A Schur complement for the quantum Fredrickson–Andersen model on a tetrahedron

The bonds ⟨ij⟩ are 1–2, 1–3, 1–4, 2–3, 2–4, 3–4. Each site is 0 or 1 (excited, at energy δ), and at least one is excited. A site flips with amplitude −g times its number of excited neighbours. Enclose the lowest eigenvalue E₀ for
  (a) g = 1; δ = 4
  (b) g = 1; δ = 1
  (c) g = 1; δ = −4
  (d) g = 1; δ = 6

Bounds, including intermediate ones, are rounded outwards (lower ones down, upper ones up). Percentages come from the rounded numbers as printed.

(a) No off-diagonal element is positive, so by Perron–Frobenius some ground state is nonnegative and has every symmetry. Up to the site permutations (1 2 3 4) and (1 2), the amplitudes (with their weights) are ψ₁ on 1000 (4), ψ₂ on 1100 (6), ψ₃ on 1110 (4), ψ₄ on 1111 (1). The weight w counts the configurations that share an amplitude. H is symmetric for the squared norm Σ wψ², and ⟨H⟩ = Σ wψ(Hψ)/Σ wψ². On the amplitudes, H acts as
  (Hψ)₁ = 4ψ₁ − 3ψ₂
  (Hψ)₂ = −2ψ₁ + 8ψ₂ − 4ψ₃
  (Hψ)₃ = −6ψ₂ + 12ψ₃ − 3ψ₄
  (Hψ)₄ = −12ψ₃ + 16ψ₄

Single out ψ₁, which has the lowest diagonal entry. Call its index a, and write Hₐₖ for the coefficient of ψₖ in (Hψ)ₐ. The block Q of the other amplitudes has no positive off-diagonal element. So for any positive vector u, it exceeds the diagonal matrix of the ratios dₖ = (Qu)ₖ/uₖ by a sum of squares. Eliminating those amplitudes then proves H ≥ E, if E is below every dₖ and Σₖ HₐₖHₖₐ/(dₖ − E) ≤ Hₐₐ − E. With u = (1, …, 1) the ratios are 4, 3, 4, and E = 1.55 passes:
  6/(4 − 1.55) ≤ 2.4490 ≤ 4 − 1.55 = 2.45.

With u = (21, 17, 15) the ratios are 100/21, 33/17, 12/5, and E = 1.9 passes:
  6/(100/21 − 1.9) ≤ 2.0966 ≤ 4 − 1.9 = 2.1.

For an upper bound, ψ = (13, 9, 7, 6) has Hψ = (25, 18, 12, 12) and ⟨H⟩ = (1300 + 972 + 336 + 72)/(676 + 486 + 196 + 36) = 1340/697 ≤ 1.9226. Second-order perturbation theory, Hₐₐ − Σₖ HₐₖHₖₐ/(Hₖₖ − Hₐₐ), gives 4 − 3/2 = 2.5, provably too high.

Hence 1.9 ≤ E₀ ≤ 1.9226, a gap of 1.1% of the trial energy's depth below the best unsymmetrized configuration (at 4). Numerically (uncertified) E₀ ≈ 1.9218, so the lower bound has 96% of the slack.

(b) Now
  (Hψ)₁ = ψ₁ − 3ψ₂
  (Hψ)₂ = −2ψ₁ + 2ψ₂ − 4ψ₃
  (Hψ)₃ = −6ψ₂ + 3ψ₃ − 3ψ₄
  (Hψ)₄ = −12ψ₃ + 4ψ₄

Single out ψ₁. With u = (2, 3, 4) the ratios are −4, −5, −5, and E = −5.01 passes:
  6/(−4 + 5.01) ≤ 5.9406 ≤ 1 + 5.01 = 6.01.

For an upper bound, ψ = (1, 2, 3, 4) has Hψ = (−5, −10, −15, −20) and ⟨H⟩ = (−20 − 120 − 180 − 80)/(4 + 24 + 36 + 16) = −5. Second-order perturbation theory gives 1 − 6 = −5, within the bounds.

Hence −5.01 ≤ E₀ ≤ −5, a gap of 0.17% of the trial energy's depth below the best unsymmetrized configuration (at 1). Numerically E₀ ≈ −5.0000, so the lower bound has all of the slack.

(c) Now
  (Hψ)₁ = −4ψ₁ − 3ψ₂
  (Hψ)₂ = −2ψ₁ − 8ψ₂ − 4ψ₃
  (Hψ)₃ = −6ψ₂ − 12ψ₃ − 3ψ₄
  (Hψ)₄ = −12ψ₃ − 16ψ₄

Single out ψ₄. With u = (1, …, 1) the ratios are −7, −14, −18, and E = −23.14 passes:
  36/(−18 + 23.14) ≤ 7.0039 ≤ −16 + 23.14 = 7.14.

With u = (1, 2, 5) the ratios are −10, −19, −72/5, and E = −21.26 passes:
  36/(−72/5 + 21.26) ≤ 5.2479 ≤ −16 + 21.26 = 5.26.

For an upper bound, ψ = (1, 4, 12, 28) has Hψ = (−16, −82, −252, −592) and ⟨H⟩ = (−64 − 1968 − 12096 − 16576)/(4 + 96 + 576 + 784) = −7676/365 ≤ −21.0301. Second-order perturbation theory gives −16 − 9 = −25, provably too low.

Hence −21.26 ≤ E₀ ≤ −21.0301, a gap of 4.6% of the trial energy's depth below the best unsymmetrized configuration (at −16). Numerically E₀ ≈ −21.0378, so the lower bound has 97% of the slack.

(d) Now
  (Hψ)₁ = 6ψ₁ − 3ψ₂
  (Hψ)₂ = −2ψ₁ + 12ψ₂ − 4ψ₃
  (Hψ)₃ = −6ψ₂ + 18ψ₃ − 3ψ₄
  (Hψ)₄ = −12ψ₃ + 24ψ₄

Single out ψ₁. With u = (1, …, 1) the ratios are 8, 9, 12, and E = 4.35 passes:
  6/(8 − 4.35) ≤ 1.6439 ≤ 6 − 4.35 = 1.65.

With u = (5, 3, 2) the ratios are 48/5, 6, 6, and E = 4.76 passes:
  6/(48/5 − 4.76) ≤ 1.2397 ≤ 6 − 4.76 = 1.24.

For an upper bound, ψ = (15, 6, 3, 2) has Hψ = (72, 30, 12, 12) and ⟨H⟩ = (4320 + 1080 + 144 + 24)/(900 + 216 + 36 + 4) = 1392/289 ≤ 4.8167. Second-order perturbation theory gives 6 − 1 = 5, provably too high.

Hence 4.76 ≤ E₀ ≤ 4.8167, a gap of 4.8% of the trial energy's depth below the best unsymmetrized configuration (at 6). Numerically E₀ ≈ 4.8149, so the lower bound has 97% of the slack.